Frustrating spins 1/2 on a 12-site fragment of the face-centred cubic lattice

All 12 sites have spin s = 1/2. H = Σ J Sᵢ·Sⱼ over 21 bonds:
J = 1 on 1–5, 1–6, 2–5, 2–6, 3–7, 3–8, 4–5, 4–8, 5–9, 5–10, 6–10, 7–11, 7–12, 8–9, 8–11, 8–12
J = x on 1–2, 4–9, 5–6, 7–8, 11–12
As x rises from 0, bound the first point x* at which the ground state's total spin changes.

Bounds are rounded outwards (lower ones down, upper ones up), and the intercepts and slopes of the states' lines are rounded up. Percentages come from the printed bounds.

Write H = A + xB. For x ≤ 0, Lieb–Mattis applies to the sublattices {1,2,3,4,9,10,11,12} and {5,6,7,8}, of spins 8×1/2 = 4 and 4×1/2 = 2, so S = 2. Let E be the lowest energy with S = 2, and F that of the other 6 sectors. Certified diagonalization (<0.1 s) gives, at x = 0:
S | multiplets | energy ≥ | slope ⟨B⟩ ≤
0 | 132 | −5.145 | 1.118
1 | 297 | −5.582 | 1.181
2 | 275 | −5.880 | 1.197
3 | 154 | −4.129 | 1.110
4 | 54 | −2.267 | 0.908
5 | 11 | 0.677 | 1.036
The one sector left out has energy ≥ 3.999.

Split B into solvable pieces:
  S₁·S₂ ≥ −(1/2)×(1/2 + 1) = −0.75; likewise S₁₁·S₁₂
  S₄·S₉ ≥ −(1/2)×(1/2 + 1) = −0.75
  S₅·S₆ ≥ −(1/2)×(1/2 + 1) = −0.75; likewise S₇·S₈
So B ≥ −2×0.75 − 0.75 − 2×0.75 = −3.75. By Weyl, F ≥ −5.582 − 3.75x while E's state at x = 0 gives E ≤ −5.879 + 1.197x, so x* ≥ 0.297/4.947 ≥ 0.0600.

E and F are concave, so they lie above their chords and below their states' lines ⟨A⟩ + x⟨B⟩. The spin holds while one of E's lines is under F's chords, and has changed once one of F's lines is under E's chords. A coarse scan first finds the spin changed at x = 1, so start there.
x = 1: E ≥ −4.707 with line −5.844 + 1.138x, and F ≥ −4.751 (S = 0) with line −3.499 − 1.25x.
  −5.844 + 1.138x minus F's chord is −0.262 at 0 and 0.045 at 1, so x* ≥ 1×0.262/0.307 ≥ 0.85.
  −3.499 − 1.25x minus E's chord is 2.381 at 0 and −0.042 at 1, so x* ≤ 1×2.381/2.423 ≤ 0.99.
x = 0.9: E ≥ −4.821 with line −5.853 + 1.147x, and F ≥ −4.776 (S = 0) with line −4.999 + 0.251x.
  [0, 0.9] is safe: at worst, at 0.9, −4.820 < −4.776.
  −5.853 + 1.147x minus F's chord is −0.0447 at 0.9 and 0.045 at 1, so x* ≥ 0.9 + 0.1×0.0447/0.0897 ≥ 0.9498.
  −4.999 + 0.251x minus E's chord is 0.0479 at 0.9 and −0.041 at 1, so x* ≤ 0.9 + 0.1×0.0479/0.0889 ≤ 0.9539.
x = 0.955: E ≥ −4.7579 with line −5.8484 + 1.142x, and F ≥ −4.7613 (S = 0) with line −4.9999 + 0.2501x.
  −5.8484 + 1.142x minus F's chord is −0.0446 at 0.9 and 0.00351 at 0.955, so x* ≥ 0.9 + 0.055×0.0446/0.04811 ≥ 0.9509.
  −4.9999 + 0.2501x minus E's chord is 0.04619 at 0.9 and −0.0031545 at 0.955, so x* ≤ 0.9 + 0.055×0.04619/0.0493445 ≤ 0.9515.

So 0.9509 ≤ x* ≤ 0.9515. The width is 0.063% of the lower end, and Weyl's bound reached 6.3% of that end. To first order in x, S = 0 would cross at (−5.145 + 5.88)/(1.197 − 1.118) ≈ 9.30. Classical spins start to cant near 1.00. Further diagonalization finds a ground state with S = 0 or 1 (tied to rounding) at x = 0.954, 1, 1.5, 2, 3, 5 and 10.